Frustrating spins 1/2 and 1 on a polyhedron of 6 triangles and 2 quadrilaterals

Sites 1, 2, 4, 5 have spin s = 1/2; sites 3, 6, 7 have spin s = 1. H = Σ J Sᵢ·Sⱼ over 13 bonds:
J = 2 on 3–6, 6–7
J = 1 on 1–2, 1–3, 1–7, 2–6, 3–4, 4–5, 4–7, 5–6
J = x on 2–3, 3–7, 5–7
As x rises from 0, bound the first point x* at which the ground state's total spin changes.

Bounds are rounded outwards (lower ones down, upper ones up), and the intercepts and slopes of the states' lines are rounded up. Percentages come from the printed bounds.

Write H = A + xB. For x ≤ 0, Lieb–Mattis applies to the sublattices {1,4,6} and {2,3,5,7}, of spins 2×1/2 + 1 = 2 and 2×1/2 + 2×1 = 3, so S = 1. Let E be the lowest energy with S = 1, and F that of the other 5 sectors. Certified diagonalization (<0.1 s) gives, at x = 0:
S | multiplets | energy ≥ | slope ⟨B⟩ ≤
0 | 13 | −9.062 | 0.978
1 | 30 | −10.195 | 1.938
2 | 29 | −8.207 | 1.903
3 | 17 | −5.091 | 1.910
4 | 6 | 0.216 | 1.935
The one sector left out has energy ≥ 7.499.

Split B into solvable pieces, with S(…) summing spins:
  0.5 S₃·S(2,7) ≥ −0.5×1×(3/2 + 1) = −1.25; likewise S₇·S(3,5)
  0.5 S₂·S₃ ≥ −0.5×(1/2)×(1 + 1) = −0.5; likewise S₅·S₇
Pairs in several pieces get their full J: 2×0.5 = 1 on 2–3, 3–7 (and pairs equivalent by symmetry). So B ≥ −2×1.25 − 2×0.5 = −3.5. By Weyl, F ≥ −9.062 − 3.5x while E's state at x = 0 gives E ≤ −10.194 + 1.938x, so x* ≥ 1.132/5.438 ≥ 0.208.

E and F are concave, so they lie above their chords and below their states' lines ⟨A⟩ + x⟨B⟩. The spin holds while one of E's lines is under F's chords, and has changed once one of F's lines is under E's chords. A coarse scan first finds the spin changed at x = 1, so start there.
x = 1: E ≥ −8.316 with line −10.028 + 1.713x, and F ≥ −8.568 (S = 0) with line −8.38 − 0.186x.
  −10.028 + 1.713x minus F's chord is −0.966 at 0 and 0.253 at 1, so x* ≥ 1×0.966/1.219 ≥ 0.792.
  −8.38 − 0.186x minus E's chord is 1.815 at 0 and −0.25 at 1, so x* ≤ 1×1.815/2.065 ≤ 0.879.
x = 0.85: E ≥ −8.582 with line −10.125 + 1.816x, and F ≥ −8.556 (S = 0) with line −8.584 + 0.035x.
  [0, 0.85] is safe: at worst, at 0.85, −8.581 < −8.556.
  −10.125 + 1.816x minus F's chord is −0.0254 at 0.85 and 0.259 at 1, so x* ≥ 0.85 + 0.15×0.0254/0.2844 ≥ 0.8633.
  −8.584 + 0.035x minus E's chord is 0.02775 at 0.85 and −0.233 at 1, so x* ≤ 0.85 + 0.15×0.02775/0.26075 ≤ 0.8660.

So 0.8633 ≤ x* ≤ 0.8660. The width is 0.31% of the lower end, and Weyl's bound reached 24% of that end. To first order in x, S = 0 would cross at (−9.062 + 10.195)/(1.938 − 0.978) ≈ 1.18. Classical spins start to cant near 0.890. Further diagonalization finds a ground state with S = 0 at x = 0.868, 1, 1.5 and 2; S = 1 at x = 3, 5 and 10.